Raising a lower bound for paired electrons, a few operators at a time: 10 electrons in 8 orbitals of dihydroxycarbene with its O1–C–O3–H5 dihedral at 60°

Dihydroxycarbene (CH₂O₂, SMILES O[C]O, with its heavy atoms numbered from the left), turned about its C–O3 bond so that the dihedral O1–C–O3–H5 is 60° (from 0°). Bond lengths in Å: O1–H4, O3–H5 0.99. We keep 10 electrons in 8 localized RHF/cc-pVDZ orbitals, and freeze the other 14. Filled in the mean field: 1 = σ(O1–H4), 2 = σ(O3–H5), 3 = sp(O1), 4 = p(O1), 5 = p(O3). Empty: 6 = p(C), 7 = σ*(O3–H5), 8 = σ*(O1–H4).

We keep only the states in which every orbital is empty or holds a pair (seniority zero), so that each orbital is a pseudospin. Let b_p remove the pair from orbital p, and n_p = b_p†b_p. Operators on different orbitals commute, b_p b_p = 0 and b_p b_p† = 1 − n_p. Then H = Σ ε_p n_p + Σ_(p<q) [V_pq n_p n_q + K_pq (b_p†b_q + b_q†b_p)], where ε is the energy of a pair, V the repulsion of two pairs and K the exchange integral. It is defined by these rounded values, in millihartree, and any others are zero.
ε1 = −9361, ε2 = −7854, ε3 = −9013, ε4 = −8699, ε5 = −7166, ε6 = −6153, ε7 = −5430, ε8 = −6759
V12 = 932, V13 = 2335, V14 = 2340, V15 = 974, V16 = 1386, V17 = 874, V18 = 2430, V23 = 823, V24 = 941, V25 = 2414, V26 = 1314, V27 = 2409, V28 = 902, V34 = 2538, V35 = 880, V36 = 1474, V37 = 772, V38 = 2076, V45 = 1009, V46 = 1545, V47 = 875, V48 = 2049, V56 = 1474, V57 = 2111, V58 = 929, V67 = 1193, V68 = 1265, V78 = 854
K13 = 39, K14 = 48, K15 = 1, K16 = 9, K17 = 1, K18 = 176, K24 = 1, K25 = 51, K26 = 16, K27 = 173, K28 = 1, K34 = 69, K35 = 1, K36 = 16, K38 = 38, K45 = 2, K46 = 77, K47 = 1, K48 = 20, K56 = 23, K57 = 23, K58 = 3, K67 = 7, K68 = 6, K78 = 1

E₀ is the lowest energy of this H for 5 pairs. Leaving out states can only raise the energy, so a lower bound for this H is not one for the whole active space. ⟨H⟩ is linear in the moments, the expectation values of normal-ordered products. As H is real, we can take the state to be real, so that a product and its adjoint have the same moment. Minimizing ⟨H⟩ over all values of the moments that meet a chosen set of necessary conditions is a semidefinite program, and gives a lower bound (the moment or sum-of-squares hierarchy, or bootstrap).

The conditions that we impose are:
- Products of occupations have the moments of some probability distribution over determinants with 5 pairs. Any other moment has the box bounds ±0.5.
- The square O†O has ⟨O†O⟩ ≥ 0 for every real combination O of the operators in a chosen basis, so that their moment matrix ⟨A†B⟩ is positive semidefinite. The basis can hold products of b, b† and n on up to two orbitals. The matrix has a block for each change in the number of pairs: b (with nb), b† (with nb†), b†b (with 1, n and nn), bb and b†b†. A moment enters the program when it first appears in H or in a condition, so a larger basis can bring new unknowns. So we test a candidate on the known part of its matrix, leaving out the operators whose products with it are new moments.

This H is small enough to diagonalize, so we do that first. To make a trial state, we take the main kets of the exact lowest state, and optimize and round their amplitudes. This trial state, which we don't normalize, gives an upper bound. Its kets list the orbitals that hold a pair.
ψ = 500|1 2 3 4 5⟩ − 44|1 3 4 5 7⟩ − 44|2 3 4 5 8⟩ − 28|1 2 3 5 6⟩ − 8|1 2 3 4 6⟩ − 8|1 2 4 5 8⟩ − 6|1 2 3 4 7⟩ − 5|1 2 3 5 8⟩ + 4|3 4 5 7 8⟩ − 3|1 2 4 5 6⟩ − 3|1 3 4 5 6⟩ + 2|1 3 5 6 7⟩ + 2|2 3 5 6 8⟩ − |2 3 4 5 6⟩
Its energy is U ≈ −26943.577, and its correlation energy, counted from its first ket, is 37. The orbitals hold 1.98, 1.98, 2.00, 1.99, 2.00, 0.01, 0.02 and 0.02 electrons. By the gap we mean U minus the lower bound, and by a gain or loss a rise or fall of the lower bound. We also use E₀ to judge our progress and decide when to stop.

We start with an empty basis. The bound is then −27710.

At each step we look for single operators or small groups that would rule out the current minimizer, and shortlist them, mainly by cheap estimates that use ψ. We try each candidate by solving again, and keep the one that raises the bound most per operator. Those that we show or work through are picked afterwards: the winner, and a sample that favours large gains and violations. Choices are made before rounding, and ties or very near ties are broken arbitrarily. Gains, losses and computed bounds follow from the rounded gaps, so a very small gain or loss shows as zero. Moments, matrix entries, weights and other diagnostics are each rounded from unrounded values, so they can disagree in the last digits, or show as zero when small. Numbers are computed in floating point unless they are called proved. Proved bounds are rounded outwards, and the windows between them come from the printed numbers, as do percentages. By the minimizer we mean the optimal moments, taken near their analytic centre if they aren't unique.

The dual solution is a certificate: it writes ⟨H⟩ as the bound plus nonnegative terms, such as weighted squares. A term's slack is its value in ψ, so the slacks add up to the gap and show where the bound, or ψ, falls short. In a tight certificate, an operator's square can therefore have a large weight only if the operator nearly annihilates ψ. A certificate's split into squares isn't unique, so squares that we quote in different places can come from different splits.

Step 1. The gap is 766. We try 12 candidates, and show 10.
Terms with most slack, taking at most one from each block: 352(0.5 + ⟨b1†b8⟩) has 145; 346(0.5 + ⟨b2†b7⟩) has 143.
(a) The minimizer has ⟨b1†b8⟩ = −0.5 (−0.09 in ψ; coefficient 352 in ⟨H⟩, counting every term with this moment), ⟨n1⟩ = 1, ⟨n8⟩ = 0 and ⟨n1n8⟩ = 0. For O = b1†b8 + 0.4 n1,
⟨O†O⟩ = [⟨n8⟩ − ⟨n1n8⟩] + 0.16⟨n1⟩ + 0.8⟨b1†b8⟩ = 0.00 + 0.16 − 0.40 = −0.24, against 0.10 in ψ.
Adding n1 and b1†b8 would constrain ⟨b1†b8⟩, whose box-bound term has slack 145. They gain 160.
(b) The minimizer has ⟨b1†b3⟩ = −0.5 (0.00 in ψ; coefficient 78 in ⟨H⟩), ⟨b1†b4⟩ = −0.5 (0.00 in ψ; coefficient 96 in ⟨H⟩), ⟨b3†b4⟩ = −0.5 (0.00 in ψ; coefficient 138 in ⟨H⟩), ⟨n3⟩ = 1 and ⟨n4⟩ = 1. For O = b1† + b3† + b4†,
⟨O†O⟩ = [1 − ⟨n1⟩] + [1 − ⟨n3⟩] + [1 − ⟨n4⟩] + 2⟨b1†b3⟩ + 2⟨b1†b4⟩ + 2⟨b3†b4⟩ = 0.00 + 0.00 + 0.00 − 1.00 − 1.00 − 1.00 = −3.00, against 0.02 in ψ.
Adding b1†, b3† and b4† would constrain ⟨b3†b4⟩, ⟨b1†b4⟩ and ⟨b1†b3⟩, whose box-bound terms have slack 69 + 48 + 39 = 156. They gain 156.
Gains from other candidates: b8†b1 and n8 → 155; b1 and b8 → 154; b6, b7 and b8 → 14; b1†, b4† and b5† → 51; b1†, b4† and b8† → 228; b1† and b8† → 160; b1† and n1b8† → 160; b8† and n8b1† → 160.
We keep n1 and b1†b8. To see why b1†b8 and n1 go together, note that b1†b8|2 3 4 5 8⟩ = n1|1 2 3 4 5⟩. These kets have amplitudes −44 and 500 in ψ, so they cancel in b1†b8 + 0.088 n1. Its square averages to 0.000007 in ψ, against 0.0077 for b1†b8 alone. The new certificate has n1 in the square of b1†b8 + 0.09 n1, with weight 1993, and its cross terms with n1 supply all of the coefficient 352 of ⟨b1†b8⟩ in ⟨H⟩.

In tables, O combines the new operators, and perhaps some already in the basis, so that its square has a negative average at the minimizer.

Step 2. The gap is 606. We try 13 candidates, and show 9.
The off-diagonal moments that lower the minimizer's energy most, relative to ψ, are ⟨b2†b7⟩ = −0.5 (−0.09 in ψ; coefficient 346 in ⟨H⟩), ⟨b3†b4⟩ = −0.5 (0.00 in ψ; coefficient 138 in ⟨H⟩) and ⟨b4†b6⟩ = −0.5 (−0.06 in ψ; coefficient 154 in ⟨H⟩).
The minimizer has ⟨b1†b5⟩ = −0.5 (0.00 in ψ; coefficient 2 in ⟨H⟩), ⟨n1⟩ = 0.99, ⟨n5⟩ = 1 and ⟨n1n5⟩ = 0.99. For O = b1†b5 + 0.4 n1,
⟨O†O⟩ = [⟨n5⟩ − ⟨n1n5⟩] + 0.16⟨n1⟩ + 0.8⟨b1†b5⟩ = 0.01 + 0.16 − 0.40 = −0.23, against 0.17 in ψ.
Adding b1†b5 would bring in the new moment ⟨n1b5†b8⟩, and constrain ⟨b5†b8⟩ and ⟨b1†b5⟩, whose box-bound terms have slack 3 + 1 = 4. It gains 1. The new minimizer satisfies this square mainly by moving ⟨b1†b5⟩ from −0.5 to −0.09.
Other candidates:
add | O | ⟨O†O⟩ | in ψ | gain
b1†b3 | b1†b3 + 0.4 n1 | −0.23 | 0.17 | 32
b1†b7 | b1†b7 + 0.4 n1 | −0.24 | 0.16 | 1
n2, b2†b7 | b2†b7 + 0.4 n2 | −0.24 | 0.10 | 158
b2, b7 | b7 + 0.4 b2 | −0.24 | 0.10 | 151
b6, b7, b8 | b6 + b7 + b8 | −3.0 | 0.02 | 14
b2†, b4†, b5† | b2† + b4† + b5† | −3.0 | 0.02 | 54
b2†, b5†, b7† | b2† + b5† + 0.6 b7† | −1.8 | 0.25 | 232
n2b7†, n7b2† | n7b2† + 0.4 n2b7† | −0.24 | 0.10 | 158
We keep n2 and b2†b7. Note that b2†b7|1 3 4 5 7⟩ = n2|1 2 3 4 5⟩. These kets have amplitudes −44 and 500 in ψ, so they cancel in b2†b7 + 0.088 n2. Its square averages to 0.000007 in ψ, against 0.0077 for b2†b7 alone. The new certificate has n2 in the square of b2†b7 + 0.09 n2, with weight 1961, and its cross terms with n2 supply all of the coefficient 346 of ⟨b2†b7⟩ in ⟨H⟩.

Step 3. The gap is 448. We try 16 candidates, and show 9.
Off the diagonal, the energy is lowered most by ⟨b3†b4⟩ = −0.5 (0.00 in ψ; coefficient 138 in ⟨H⟩), ⟨b4†b6⟩ = −0.5 (−0.06 in ψ; coefficient 154 in ⟨H⟩) and ⟨b2†b5⟩ = −0.5 (0.00 in ψ; coefficient 102 in ⟨H⟩).
The minimizer has ⟨b1†b4⟩ = −0.5 (0.00 in ψ; coefficient 96 in ⟨H⟩), ⟨n1⟩ = 0.99, ⟨n4⟩ = 1 and ⟨n1n4⟩ = 0.99. For O = b1†b4 + 0.4 n1,
⟨O†O⟩ = [⟨n4⟩ − ⟨n1n4⟩] + 0.16⟨n1⟩ + 0.8⟨b1†b4⟩ = 0.01 + 0.16 − 0.40 = −0.23, against 0.17 in ψ.
Adding b1†b4 would bring in the new moments ⟨n1b4†b8⟩, ⟨n2b1†b4⟩ and ⟨b1†b7†b2b4⟩, and constrain ⟨b1†b4⟩ and ⟨b4†b8⟩, whose box-bound terms have slack 48 + 20 = 68. It gains 39.
Other candidates:
add | O | ⟨O†O⟩ | in ψ | gain
b1†b7 | b1†b7 + 0.4 n1 | −0.24 | 0.16 | 1
b2†b4 | b2†b4 + 0.4 n2 | −0.23 | 0.17 | 1
b2†b5 | b2†b5 + 0.4 n2 | −0.23 | 0.17 | 41
b3, b4, b6 | b6 + 0.5 b3 + 0.5 b4 | −0.75 | 0.44 | 89
b1†, b3†, b4† | b1† + b3† + b4† | −3.0 | 0.02 | 156
b3†, b4†, b5† | b3† + b4† + b5† | −3.0 | 0.01 | 72
b3†, b4†, b6† | b3† + b4† + 0.6 b6† | −1.8 | 0.29 | 157
b3†, b4†, b8† | b3† + b4† + 0.6 b8† | −1.8 | 0.33 | 126
We keep b3†, b4† and b6†. Note that b4†|1 2 3 5 6⟩ = b6†|1 2 3 4 5⟩. These kets have amplitudes −28 and 500 in ψ, so they cancel in b4† + 0.056 b6†. Its square averages to 0.00010 in ψ, against 0.0032 for b4† alone. The new certificate has b6† in the square of b4† + 0.21 b3† + 0.06 b6†, with weight 1294, and its cross terms with b6† supply all of the coefficient 154 of ⟨b4†b6⟩ in ⟨H⟩.

Step 4. The gap is 290.8. We try 31 candidates, and show 8.
(a) The minimizer has ⟨b4†b8⟩ = −0.5 (−0.01 in ψ; coefficient 40 in ⟨H⟩), ⟨n4⟩ = 1.00 and ⟨n4n8⟩ = 0.01. For O = b4† + 0.4 n4b8†,
⟨O†O⟩ = [1 − ⟨n4⟩] + 0.16[⟨n4⟩ − ⟨n4n8⟩] + 0.8⟨b4†b8⟩ = 0.00 + 0.16 − 0.40 = −0.24, against 0.15 in ψ.
Adding n4b8† would bring in the new moments ⟨n4b3†b8⟩ and ⟨n4b6†b8⟩, and constrain ⟨b4†b8⟩, whose box-bound term has slack 20. It gains 18.5.
(b) The minimizer has ⟨b1†b3⟩ = −0.5 (0.00 in ψ; coefficient 78 in ⟨H⟩), ⟨n1⟩ = 0.99 and ⟨n3⟩ = 1.00. For O = b1† + b3†,
⟨O†O⟩ = [1 − ⟨n1⟩] + [1 − ⟨n3⟩] + 2⟨b1†b3⟩ = 0.01 + 0.00 − 1.00 = −0.99, against 0.01 in ψ.
Adding b1† would constrain ⟨b1†b4⟩, ⟨b1†b3⟩ and ⟨b1†b6⟩, whose box-bound terms have slack 48 + 39 + 9 = 96. It gains 94.9.
(c) The minimizer has ⟨b3†b5⟩ = −0.5 (0.00 in ψ; coefficient 2 in ⟨H⟩) and ⟨n5⟩ = 1. For O = b3† + b5†,
⟨O†O⟩ = [1 − ⟨n3⟩] + [1 − ⟨n5⟩] + 2⟨b3†b5⟩ = 0.00 + 0.00 − 1.00 = −1.00, against less than 0.01 in ψ.
Adding b5† would constrain ⟨b5†b6⟩, ⟨b4†b5⟩ and ⟨b3†b5⟩, whose box-bound terms have slack 22 + 2 + 1 = 25. It gains 25.6.
Gains from other candidates: b2†b5 → 41.4; b2†b6 → 14.0; b2, b5 and b6 → 36.3; b1† and b5† → 121.5; n3b5† → 1.0.
We keep b1†. The new certificate has b1† in the square of b1† + 0.71 b4† + 0.57 b3† + 0.13 b6†, with weight 68, and its cross terms with b1† supply all of the coefficient 96 of ⟨b1†b4⟩ in ⟨H⟩.

Step 5. The gap is 195.9. We try 30 candidates, and show 9.
Slack in each block or other part of the certificate, leaving out any that rounds to zero: box bounds 193, determinants 1, b† 2.
Terms with most slack: 102(0.5 + ⟨b2†b5⟩) has 51; 76(0.5 + ⟨b3†b8⟩) has 37; 46(0.5 + ⟨b5†b7⟩) has 22.
(a) The minimizer has ⟨b4†b8⟩ = −0.5 (−0.01 in ψ; coefficient 40 in ⟨H⟩), ⟨n4⟩ = 1.00 and ⟨n4n8⟩ = 0.01. For O = b4† + 0.4 n4b8†,
⟨O†O⟩ = [1 − ⟨n4⟩] + 0.16[⟨n4⟩ − ⟨n4n8⟩] + 0.8⟨b4†b8⟩ = 0.00 + 0.16 − 0.40 = −0.24, against 0.15 in ψ.
Adding n4b8† would bring in the new moments ⟨n4b1†b8⟩, ⟨n4b3†b8⟩ and ⟨n4b6†b8⟩, and constrain ⟨b4†b8⟩, whose box-bound term has slack 20. It gains 18.6.
(b) The minimizer has ⟨b3†b8⟩ = −0.5 (−0.02 in ψ; coefficient 76 in ⟨H⟩), ⟨n3⟩ = 1, ⟨n8⟩ = 0.01 and ⟨b3†b4⟩ = 0.00. For O = b3† + b4† + 0.7 b8†,
⟨O†O⟩ = [1 − ⟨n3⟩] + [1 − ⟨n4⟩] + 0.49[1 − ⟨n8⟩] + 2⟨b3†b4⟩ + 1.4⟨b3†b8⟩ + 1.4⟨b4†b8⟩ = 0.00 + 0.00 + 0.49 + 0.00 − 0.70 − 0.70 = −0.91, against 0.45 in ψ.
Adding b8† would constrain ⟨b3†b8⟩, ⟨b4†b8⟩ and ⟨b6†b8⟩, whose box-bound terms have slack 37 + 20 + 6 = 63. It gains 60.2.
Gains from other candidates: b2†b5 → 41.4; b2, b5 and b6 → 36.4; b2† → 14.1; b2†, b5† and b8† → 156.2; b5† → 26.6; n1b5† → 1.0; n2b5† and n5b2† → 51.0.
We keep b8†. Note that b1†|2 3 4 5 8⟩ = b8†|1 2 3 4 5⟩. These kets have amplitudes −44 and 500 in ψ, so they cancel in b1† + 0.088 b8†. Its square averages to 0.000009 in ψ, against 0.0077 for b1† alone. The new certificate has b8† in the square of b1† + 0.22 b3† + 0.11 b4† + 0.09 b8† + …, with weight 1898, and its cross terms with b8† supply all of the coefficient 76 of ⟨b3†b8⟩ in ⟨H⟩.

Step 6. The gap is 135.7. We try 30 candidates, and show 10.
Slack by part: box bounds 135, determinants 1.
Terms with most slack: 102(0.5 + ⟨b2†b5⟩) has 51; 46(0.5 + ⟨b5†b7⟩) has 22.
(a) The minimizer has ⟨b5†b6⟩ = −0.5 (−0.02 in ψ; coefficient 46 in ⟨H⟩), ⟨n6⟩ = 0.00 and ⟨n5n6⟩ = 0.00. For O = n6b5† + 0.4 b6†,
⟨O†O⟩ = [⟨n6⟩ − ⟨n5n6⟩] + 0.16[1 − ⟨n6⟩] + 0.8⟨b5†b6⟩ = 0.00 + 0.16 − 0.40 = −0.24, against 0.15 in ψ.
Adding n6b5† would bring in 4 new moments, and constrain ⟨b5†b6⟩, whose box-bound term has slack 22. It gains 22.6.
(b) The minimizer has ⟨b2†b5⟩ = −0.5 (0.00 in ψ; coefficient 102 in ⟨H⟩), ⟨n2⟩ = 0.99, ⟨n5⟩ = 1 and ⟨n2n5⟩ = 0.99. For O = b2†b5 + 0.4 n2,
⟨O†O⟩ = [⟨n5⟩ − ⟨n2n5⟩] + 0.16⟨n2⟩ + 0.8⟨b2†b5⟩ = 0.01 + 0.16 − 0.40 = −0.23, against 0.17 in ψ.
Adding b2†b5 would bring in the new moments ⟨n1b2†b5⟩, ⟨b1†b5†b2b8⟩ and ⟨n2b5†b7⟩, and constrain ⟨b2†b5⟩ and ⟨b5†b7⟩, whose box-bound terms have slack 51 + 22 = 73. It gains 41.4.
Gains from other candidates: b2, b5 and b6 → 36.5; b2† → 15.2; b2†, b5† and b7† → 125.3; b5† → 29.7; n1b5† → 1.0; n4b2† → 1.0; n3b5† → 1.0; n4b7† → 1.0.
We keep b2†, b5† and b7†. Note that b2†|1 3 4 5 7⟩ = b7†|1 2 3 4 5⟩. These kets have amplitudes −44 and 500 in ψ, so they cancel in b2† + 0.088 b7†. Its square averages to 0.000042 in ψ, against 0.0077 for b2† alone. The new certificate has b7† in the square of b2† + 0.13 b5† + 0.09 b7† + …, with weight 1837, and its cross terms with b7† supply all of the coefficient 46 of ⟨b5†b7⟩ in ⟨H⟩.

Step 7. The gap is 10.38. We try 26 candidates, and show 9.
Terms with most slack: 8.9(0.5 + ⟨b6†b7⟩) has 4.4; 6.5(0.5 + ⟨b6†b8⟩) has 3.3.
(a) The minimizer has ⟨b6†b7⟩ = −0.5 (0.00 in ψ; coefficient 14 in ⟨H⟩), ⟨n6⟩ = 0.00 and ⟨n6n7⟩ = 0.00. For O = n6b7† + 0.4 b6†,
⟨O†O⟩ = [⟨n6⟩ − ⟨n6n7⟩] + 0.16[1 − ⟨n6⟩] + 0.8⟨b6†b7⟩ = 0.00 + 0.16 − 0.40 = −0.24, against 0.16 in ψ.
Adding n6b7† would bring in 6 new moments, and constrain ⟨b6†b7⟩, whose box-bound term has slack 4.4. It gains 4.77.
(b) The minimizer has ⟨n7⟩ = 0.01. For O = n7b6† + 0.4 b7†,
⟨O†O⟩ = [⟨n7⟩ − ⟨n6n7⟩] + 0.16[1 − ⟨n7⟩] + 0.8⟨b6†b7⟩ = 0.01 + 0.16 − 0.40 = −0.23, against 0.17 in ψ.
Adding n7b6† would bring in 6 new moments, and constrain ⟨b6†b7⟩, whose box-bound term has slack 4.4. It gains 4.42.
(c) For O = b7†b6 + n7,
⟨O†O⟩ = [⟨n6⟩ − ⟨n6n7⟩] + ⟨n7⟩ + 2⟨b6†b7⟩ = 0.00 + 0.01 − 1.00 = −0.99, against 0.01 in ψ.
Adding b7†b6 and n7 would bring in 4 new moments, and constrain ⟨b6†b7⟩, whose box-bound term has slack 4.4. They gain 5.18, though neither helps alone.
Gains from other candidates: b6 and b7 → 5.14; b6, b7 and b8 → 9.90; n6b7† and n7b6† → 5.18; n6b8† → 3.51; n7b8† → 0.62; n8b7† → 0.62.
We keep n6b7†.

Step 8. The gap is 5.61. We try 30 candidates, and show 9.
Slack by part: box bounds 4.8, determinants 0.1, b† 0.7.
Terms with most slack: 8.0(0.5 + ⟨b6†b8⟩) has 4.0.
add | O | ⟨O†O⟩ | in ψ | gain
n6, b6†b8 | n6 + b6†b8 | −1.0 | 0.01 | 3.94
b8†b6, n8 | b8†b6 + n8 | −1.0 | 0.01 | 3.94
b6, b8 | b6 + b8 | −1.0 | 0.01 | 3.94
n7b6† | n6b7† + n7b6† | −0.11 | 0.013 | 0.41
n6b8† | n6b8† + 0.4 b6† | −0.24 | 0.16 | 3.50
n6b8†, n8b6† | n6b8† + n8b6† | −1.0 | 0.01 | 3.94
n8b6† | n8b6† + 0.4 b8† | −0.23 | 0.17 | 3.39
n7b8† | n7b8† + 0.4 b7† | −0.23 | 0.17 | 0.72
n7b8†, n8b7† | n7b8† + n8b7† | −1.0 | 0.02 | 0.83
We keep n6b8†.

Step 9. The gap is 2.109. We try 30 candidates, and show 9.
Slack by part: box bounds 0.77, determinants 0.11, b† 1.23.
Off the diagonal, the energy is lowered most by ⟨b7†b8⟩ = −0.5 (0.00 in ψ; coefficient 2 in ⟨H⟩), ⟨b6†b7⟩ = −0.07 (0.00 in ψ; coefficient 14 in ⟨H⟩), ⟨b4†b6⟩ = −0.061 (−0.056 in ψ; coefficient 154 in ⟨H⟩) and ⟨b6†b8⟩ = −0.06 (0.00 in ψ; coefficient 12 in ⟨H⟩).
add | O | ⟨O†O⟩ | in ψ | gain
b6†b7, b6†b8 | b6†b7 + b6†b8 | −1.0 | 0.02 | 0.767
n7, b7†b8 | n7 + b7†b8 | −1.0 | 0.02 | 0.761
b8†b7, n8 | b8†b7 + n8 | −1.0 | 0.02 | 0.761
b7, b8 | b7 + b8 | −1.0 | 0.02 | 0.761
n7b6† | n6b7† + n7b6† | −0.12 | 0.013 | 0.448
n8b6† | n6b8† + n8b6† | −0.11 | 0.013 | 0.443
n7b8† | n7b8† + 0.4 b7† | −0.23 | 0.17 | 0.766
n7b8†, n8b7† | n7b8† + n8b7† | −1.0 | 0.02 | 0.818
n8b7† | n8b7† + 0.4 b8† | −0.23 | 0.17 | 0.759
We keep n7b8†. The new certificate has n7b8† in the square of n6b7† − 0.65 n6b8† − 0.63 n7b8† − 0.04 b7† + …, with weight 31, and its cross terms with n7b8† supply 1.6 of the coefficient 2 of ⟨b7†b8⟩ in ⟨H⟩.

If a square averages to −v at the minimizer, forcing it up to zero should raise the bound by about kv²/2, where k is its stiffness. A new operator often gains more than that, since it allows other squares too. One extra solve gives the stiffness of every square: 1/k = gᵀ(∇²Φ)⁻¹g, where g is the gradient of that average with respect to the independent moments, and Φ = −μ Σ log det is the interior-point solver's barrier, summed over the blocks and scalar inequalities, at the central path's point with μ = gap/200. These estimates can be a poor guide, so we leave them out at steps where box bounds account for much of the gap, and out of a step's table, or its set of worked examples, if that has an estimate far above the gap.

Step 10. The gap is 1.343. We try 29 candidates, and show 9.
Terms with most slack: the square of n6b7† + 0.92 b4† + 0.67 b2† + 0.66 n6b8† + … with weight 56 has 0.87.
(a) The minimizer has ⟨b6†b7⟩ = −0.058 (0.00 in ψ; coefficient 14 in ⟨H⟩), ⟨n6⟩ = 0.00, ⟨n7⟩ = 0.01 and ⟨n6n7⟩ = 0.000. For O = n6b7† + n7b6†,
⟨O†O⟩ = [⟨n6⟩ − ⟨n6n7⟩] + [⟨n7⟩ − ⟨n6n7⟩] + 2⟨b6†b7⟩ = 0.000 + 0.010 − 0.116 = −0.106, against 0.013 in ψ.
Adding n7b6† would bring in 5 new moments, and give the enlarged matrix the lowest eigenvalue −0.071, whose eigenvector's square has stiffness 200, which suggests a gain of 0.50. It gains 0.473.
(b) The minimizer has ⟨b6†b8⟩ = −0.056 (0.00 in ψ; coefficient 12 in ⟨H⟩), ⟨n8⟩ = 0.01 and ⟨n6n8⟩ = 0.000. For O = n6b8† + n8b6†,
⟨O†O⟩ = [⟨n6⟩ − ⟨n6n8⟩] + [⟨n8⟩ − ⟨n6n8⟩] + 2⟨b6†b8⟩ = 0.000 + 0.010 − 0.112 = −0.102, against 0.013 in ψ.
Adding n8b6† would bring in 6 new moments, and give eigenvalue −0.061 and stiffness 550, so we expect 1.0. It gains 0.318.
(c) For O = b8†b6 + n8,
⟨O†O⟩ = [⟨n6⟩ − ⟨n6n8⟩] + ⟨n8⟩ + 2⟨b6†b8⟩ = 0.000 + 0.010 − 0.112 = −0.102, against 0.013 in ψ.
Adding b8†b6 and n8 would bring in 4 new moments, and give eigenvalue −0.050 and stiffness 880, so we expect 1.1. They gain 0.315, though neither helps alone.
Gains from other candidates: n6, b6†b7 and b6†b8 → 0.870; b6, b7 and b8 → 0.859; b6 and b8 → 0.312; n8b2† → 0.041; n8b4† → 0.274; n8b7† → 0.052.
We keep n7b6†. The new certificate has n7b6† in the square of n6b7† + 0.69 n7b6† + 0.43 n6b8† − 0.15 n7b8† + …, with weight 7.6, and its cross terms with n7b6† supply 10 of the coefficient 14 of ⟨b6†b7⟩ in ⟨H⟩.

Step 11. The gap is 0.870. We try 31 candidates, and show 8.
Slack by part: determinants 0.10, b† 0.77.
Terms with most slack: the square of n6b8† + 0.5 b4† + 0.46 b1† + 0.39 b2† + … with weight 67 has 0.63.
(a) The minimizer has ⟨b6†b8⟩ = −0.059 (0.00 in ψ; coefficient 12 in ⟨H⟩), ⟨n6⟩ = 0.00 and ⟨n8⟩ = 0.01. For O = b6 + b8,
⟨O†O⟩ = ⟨n6⟩ + ⟨n8⟩ + 2⟨b6†b8⟩ = 0.000 + 0.010 − 0.118 = −0.108, against 0.013 in ψ.
Adding b6 and b8 would give eigenvalue −0.053 and stiffness 1100, so we expect 1.5, except that a gain can't exceed the gap. They gain 0.315.
(b) The minimizer has ⟨n6b4†b8⟩ = 0.0034 (0.0000 in ψ; coefficient 0 in ⟨H⟩). For A = n8b4† and B = n6b8†,
⟨A†A⟩ = ⟨n8⟩ − ⟨n4n8⟩ = 0
⟨A†B⟩ = ⟨n6b4†b8⟩ = 0.0034, ⟨B†B⟩ = ⟨n6⟩ − ⟨n6n8⟩ = 0.004
So O = A − 0.6B has ⟨O†O⟩ = −0.0026, against 0.0014 in ψ.
Adding n8b4† would bring in 8 new moments, and give eigenvalue −0.0028 and stiffness 140000, so we expect 0.55. It gains 0.279.
(c) The minimizer has ⟨b7†b8⟩ = −0.09 (0.00 in ψ; coefficient 2 in ⟨H⟩), ⟨n7⟩ = 0.01 and ⟨n7n8⟩ = 0. For O = n7b8† + n8b7†,
⟨O†O⟩ = [⟨n7⟩ − ⟨n7n8⟩] + [⟨n8⟩ − ⟨n7n8⟩] + 2⟨b7†b8⟩ = 0.010 + 0.010 − 0.180 = −0.160, against 0.016 in ψ.
Adding n8b7† would bring in 6 new moments, and give eigenvalue −0.085 and stiffness 57, so we expect 0.21. It gains 0.085.
Gains from other candidates: the constant, b7†b6 and b7†b8 → 0.416; b8†b6 and n8 → 0.318; n8b2† → 0.060; n8b6† → 0.336; b4b6 and b6b8 → 0.282.
We keep n8b6†. The new certificate has n8b6† in the square of n6b8† − 0.64 n7b8† + 0.24 n7b6† + 0.15 n8b6† + …, with weight 27, and its cross terms with n8b6† supply 8.1 of the coefficient 12 of ⟨b6†b8⟩ in ⟨H⟩.

Step 12. The gap is 0.534. We try 31 candidates, and show 8.
Terms with most slack: the square of n6b8† + 0.68 b1† − 0.64 n7b8† + 0.25 n7b6† + … with weight 27 has 0.26.
(a) The minimizer has ⟨n4n7⟩ = 0.0046 (0.0078 in ψ), ⟨n4⟩ = 0.9966, ⟨n6⟩ = 0.00, ⟨n7⟩ = 0.0080, ⟨b4†b6⟩ = −0.057 and ⟨n7b4†b6⟩ = 0.000. For O = b4† − 0.6 n7b4† + 0.06 b6†,
⟨O†O⟩ = [1 − ⟨n4⟩] + 0.36[⟨n7⟩ − ⟨n4n7⟩] + 0.0036[1 − ⟨n6⟩] − 1.2[⟨n7⟩ − ⟨n4n7⟩] + 0.12⟨b4†b6⟩ − 0.072⟨n7b4†b6⟩ = 0.0034 + 0.0012 + 0.0036 − 0.0041 − 0.0068 + 0.0000 = −0.0027, against 0.00013 in ψ.
Adding n7b4† would bring in 6 new moments, and give eigenvalue −0.0021 and stiffness 130000, so we expect 0.29. It gains 0.095.
(b) The minimizer has ⟨n6n7⟩ = 0.0034 (0.0000 in ψ) and ⟨b6†b7⟩ = −0.0013 (0.0007 in ψ; coefficient 14 in ⟨H⟩). For A = b6†b7, B = n6 and C = b6†b2,
⟨A†A⟩ = ⟨n7⟩ − ⟨n6n7⟩ = 0.0046
⟨A†B⟩ = ⟨b6†b7⟩ = −0.0013, ⟨B†B⟩ = ⟨n6⟩ = 0.004
⟨A†C⟩ = ⟨b2†b7⟩ − ⟨n6b2†b7⟩ = −0.088, ⟨B†C⟩ = ⟨b2†b6⟩ = −0.008, ⟨C†C⟩ = ⟨n2⟩ − ⟨n2n6⟩ = 0.99
So O = A + 0.3B + 0.1C has ⟨O†O⟩ = −0.0040, against 0.00067 in ψ.
Adding b6†b2, n6 and b6†b7 would bring in 5 new moments, and give eigenvalue −0.0037 and stiffness 78000, so we expect 0.53. They gain 0.138, though none of them helps alone.
Gains from other candidates: b6†b7 and b6†b8 → 0.085; b7 and b8 → 0.081; n6b2† → 0.081; n2b8† → 0.074; n8b4† → 0.012; n8b7† → 0.092.
We keep n7b4†.

Step 13. The gap is 0.439. We try 30 candidates, and show 7.
Off the diagonal, the energy is lowered most by ⟨b3†b8⟩ = −0.0182 (−0.0157 in ψ; coefficient 76 in ⟨H⟩), ⟨b7†b8⟩ = −0.09 (0.00 in ψ; coefficient 2 in ⟨H⟩), ⟨b2†b7⟩ = −0.0876 (−0.0872 in ψ; coefficient 346 in ⟨H⟩) and ⟨b6†b7⟩ = −0.005 (0.001 in ψ; coefficient 14 in ⟨H⟩).
add | O | ⟨O†O⟩ | in ψ | gain
b2†b8, b7†b2, n7 | b2†b8 − n7 − 0.1 b7†b2 | −0.015 | 0.0004 | 0.135
b8†b7 | b2†b7 − 0.7 b1†b8 − 0.7 b8†b7 | −0.0062 | 0.0046 | 0.101
b8†b7, n8 | b8†b7 + n8 | −0.16 | 0.016 | 0.124
n7b2, n7b8 | n7b2 − n7b8 | −0.016 | 0.0002 | 0.135
n2b8† | n7b8† − 0.7 b2† − 0.6 b8† + 0.6 n2b8† | −0.0058 | 0.0051 | 0.119
n8b7† | n7b8† + n8b7† | −0.16 | 0.016 | 0.126
b2b7, b7b8 | b2b7 − b7b8 | −0.016 | 0.0002 | 0.135
We keep n8b7†.

Step 14. The gap is 0.313. We try 31 candidates, and show 8.
Slack by part: determinants 0.106, b† 0.207.
Terms with most slack: the square of b2† + 0.73 b5† + 0.57 b1† + 0.56 b3† + … with weight 158 has 0.12; 163⟨n1n2n4n5n8⟩ has 0.041.
(a) The minimizer has ⟨b6†b7⟩ = −0.005 (0.001 in ψ; coefficient 14 in ⟨H⟩). For A = n7, B = b7†b6 and C = b7†b2,
⟨A†A⟩ = ⟨n7⟩ = 0.0078
⟨A†B⟩ = ⟨b6†b7⟩ = −0.0052, ⟨B†B⟩ = ⟨n6⟩ − ⟨n6n7⟩ = 0.004
⟨A†C⟩ = ⟨b2†b7⟩ = −0.087, ⟨B†C⟩ = ⟨b2†b6⟩ − ⟨n7b2†b6⟩ = −0.008, ⟨C†C⟩ = ⟨n2⟩ − ⟨n2n7⟩ = 0.99
So O = A + 0.7B + 0.1C has ⟨O†O⟩ = −0.0061, against 0.0021 in ψ.
Adding b7†b2, b7†b6 and n7 would bring in 4 new moments, and give eigenvalue −0.0043 and stiffness 58000, so we expect 0.54, except that a gain can't exceed the gap. They gain 0.054, though none of them helps alone.
(b) For A = n8b4† and B = b8†,
⟨A†A⟩ = ⟨n8⟩ − ⟨n4n8⟩ = 0.000047
⟨A†B⟩ = ⟨b4†b8⟩ = −0.0103, ⟨B†B⟩ = 1 − ⟨n8⟩ = 0.99
So O = A + 0.01B has ⟨O†O⟩ = −0.000060, against 0.000017 in ψ.
Adding n8b4† would bring in 5 new moments, and give eigenvalue −0.00014 and stiffness 210000, so we expect 0.002. It gains 0.003.
(c) The minimizer has ⟨n6⟩ = 0.00364 (0.00343 in ψ) and ⟨b3†b8⟩ = −0.0182 (−0.0157 in ψ; coefficient 76 in ⟨H⟩). For A = b3†, B = n6b3† and C = b8†,
⟨A†A⟩ = 1 − ⟨n3⟩ = 0.00038
⟨A†B⟩ = ⟨n6⟩ − ⟨n3n6⟩ = 0.00038, ⟨B†B⟩ = ⟨n6⟩ − ⟨n3n6⟩ = 0.00038
⟨A†C⟩ = ⟨b3†b8⟩ = −0.0182, ⟨B†C⟩ = ⟨n6b3†b8⟩ = 0.000, ⟨C†C⟩ = 1 − ⟨n8⟩ = 0.99
So O = A − 0.6B + 0.02C has ⟨O†O⟩ = −0.00027, against 0.000026 in ψ.
Adding n6b3† would bring in 7 new moments, and give eigenvalue −0.00021 and stiffness 5400000, so we expect 0.12. It gains 0.050.
Gains from other candidates: b6†b2, n6 and b6†b7 → 0.054; b2, b6 and b7 → 0.054; n8b2† → 0.000; n5b3† → 0.004; b3†b6† and b6†b8† → 0.050.
We keep n6b3†.

Steps 15 and 16, showing only what we keep:
step | gap | add | O | ⟨O†O⟩ | in ψ | gain
15 | 0.263 | n2b6† | (no short one found with round coefficients and a sizeable violation) | – | – | 0.028
16 | 0.235 | b2†b6 | b2†b6 + b2†b7 + 0.1 n2 | −0.0077 | 0.00006 | 0.034

With 22 operators added, the bound is −26943.778 and the gap is 0.201. We stop here to keep the program small.

Gains from completing one block: b†b → 0.149; b → 0.149; b† → 0.126; bb → 0.039; b†b† → 0.064.
Putting every allowed operator into the basis would leave a gap of 0.052.

A cheaper search takes the candidate with the highest score per operator at each step, without trying the others. Let −v be the lowest eigenvalue that the candidate's block would have at the minimizer, and s the average in ψ of that eigenvector's square. From the same start, each score picks up to 13 operators, and stops sooner if it finds no candidate that fits. These are its picks, and the gap after each:
By the violation v: b6, b7 and b8 → 752; b1 → 588; b4 → 492; b5 → 442; b3 → 380; b2 → 208.3; b1†, b3† and b4† → 63.9; b5† → 62.4; b2† → 13.94.
By the relative violation v/(v + s): b3† and b5† → 765; b4† → 694; b1† → 606; b2† → 554; b8† → 333; n8b3† → 333; b6† → 194.7; n2b7† → 38.6; n5b7† → 16.26; n4b7† → 15.33; n4b2† → 15.20; n1b7† → 14.30.
By their product v²/(v + s): b1†, b4† and b5† → 715; b3† → 606; b2† → 554; b8† → 333; b6† → 194.7; b7† → 10.38; b6, b7 and b8 → 0.484; b2 → 0.438; b1 → 0.403.
The search above left 5.61 after 13 operators.

For a proof in whole numbers, we take the conditions that we chose, and leave out operators or split blocks wherever that loses little. We then search for whole numbers near their sum-of-squares certificate for 40⟨H⟩, by lattice reduction and simulated annealing, having found nothing good enough for 20⟨H⟩. Each Gram matrix Z below is given by its lower triangle. It is positive semidefinite, since in Gaussian elimination every pivot is positive, and so Σ Z_AB ⟨A†B⟩ ≥ 0.

b2†b6: 2935
b2†b7: 316 1574
n2: 57 141 13
Pivots: 2935, 1540, 0.08

n6b3†: 145367
n7b4†: 0 96923
b3†: −79317 0 79662
b1†: 0 0 1560 79624
b2†: 0 0 0 0 76755
b4†: 0 −54243 2760 1920 40 54432
b5†: 0 0 40 40 2040 80 54102
n7b6†: −43 6075 43 0 0 −3034 0 1600
b6†: 466 −3041 174 360 −514 3080 920 −1402 1463
n2b6†: −7 0 7 0 1097 0 0 1232 −1273 1281
b8†: −1342 −576 1520 7040 40 800 120 −32 70 0 653
b7†: 4 0 0 40 6779 40 920 1 −31 97 9 609
n6b8†: 2692 0 −1350 0 0 0 0 −9 10 0 −23 0 366
n8b6†: −4 0 4 0 0 0 0 −13 9 −9 0 0 160 85
n7b8†: 0 1147 0 0 0 −571 0 73 −32 0 −6 0 −2 0 69
n6b7†: −9 0 5 0 0 0 0 213 −219 219 0 0 2 −1 −2 61
n8b7†: 0 0 0 0 0 0 0 0 0 0 0 0 0 1 31 −1 18
Pivots: 145367, 96923, 36384, 79557, 76755, 23825, 54047, 1214, 15, 0.08, 0.05, 0.08, 306, 2.6, 55, 23, 0.47

Subtract the averages of all these from 40⟨H⟩. For example, these coefficients of 40⟨H⟩ split as follows:
⟨b1†b8⟩: 14080 = 14080 (b†)
⟨b2†b6⟩: 1280 = 114 (b†b) + 1166 (b†)
⟨b2†b7⟩: 13840 = 282 (b†b) + 13558 (b†)
⟨b3†b6⟩: 1280 = 1280 (b†)
⟨b3†b8⟩: 3040 = 3040 (b†)
⟨b4†b6⟩: 6160 = 6160 (b†)
⟨b4†b8⟩: 1600 = 1600 (b†)
⟨b5†b6⟩: 1840 = 1840 (b†)
⟨b5†b7⟩: 1840 = 1840 (b†)
The part of the remainder that has only occupations is −347300 − 294816⟨n1⟩ − 236153⟨n2⟩ − 280858⟨n3⟩ − 293528⟨n4⟩ − 232538⟨n5⟩ − 234706⟨n6⟩ − 205455⟨n7⟩ − 269828⟨n8⟩ + 37280⟨n1n2⟩ + 93400⟨n1n3⟩ + 93600⟨n1n4⟩ + 38960⟨n1n5⟩ + 55440⟨n1n6⟩ + 34960⟨n1n7⟩ + 97200⟨n1n8⟩ + 32920⟨n2n3⟩ + 37640⟨n2n4⟩ + 96560⟨n2n5⟩ + 54230⟨n2n6⟩ + 95470⟨n2n7⟩ + 36098⟨n2n8⟩ + 101520⟨n3n4⟩ + 35200⟨n3n5⟩ + 45693⟨n3n6⟩ + 30880⟨n3n7⟩ + 83040⟨n3n8⟩ + 40360⟨n4n5⟩ + 61800⟨n4n6⟩ + 23437⟨n4n7⟩ + 81960⟨n4n8⟩ + 58960⟨n5n6⟩ + 84440⟨n5n7⟩ + 37160⟨n5n8⟩ + 46581⟨n6n7⟩ + 51025⟨n6n8⟩ + 34261⟨n7n8⟩ + 2464⟨n2n6n7⟩ − 18⟨n2n6n8⟩ − 32⟨n6n7n8⟩.
Its lowest values on determinants are −1077753 on n1n2n3n4n5, −1077747 on n2n3n4n5n8, −1077738 on n1n3n4n5n7, −1077728 on n1n2n3n5n6, −1077353 on n1n2n3n6n8 and −1077345 on n1n2n4n5n8.
Every other moment cancels.
So E₀ ≥ −1077753/40. The computed bound was −26943.778, so this shorter proof gives up 0.047.

With the trial state, we have proved −26943.825 ≤ E₀ ≤ −26943.576, a window of 0.249, or 0.67% of ψ's correlation energy. Our earlier diagonalization gave E₀ ≈ −26943.629, so the lower bound is off by 0.196 and the upper by 0.053.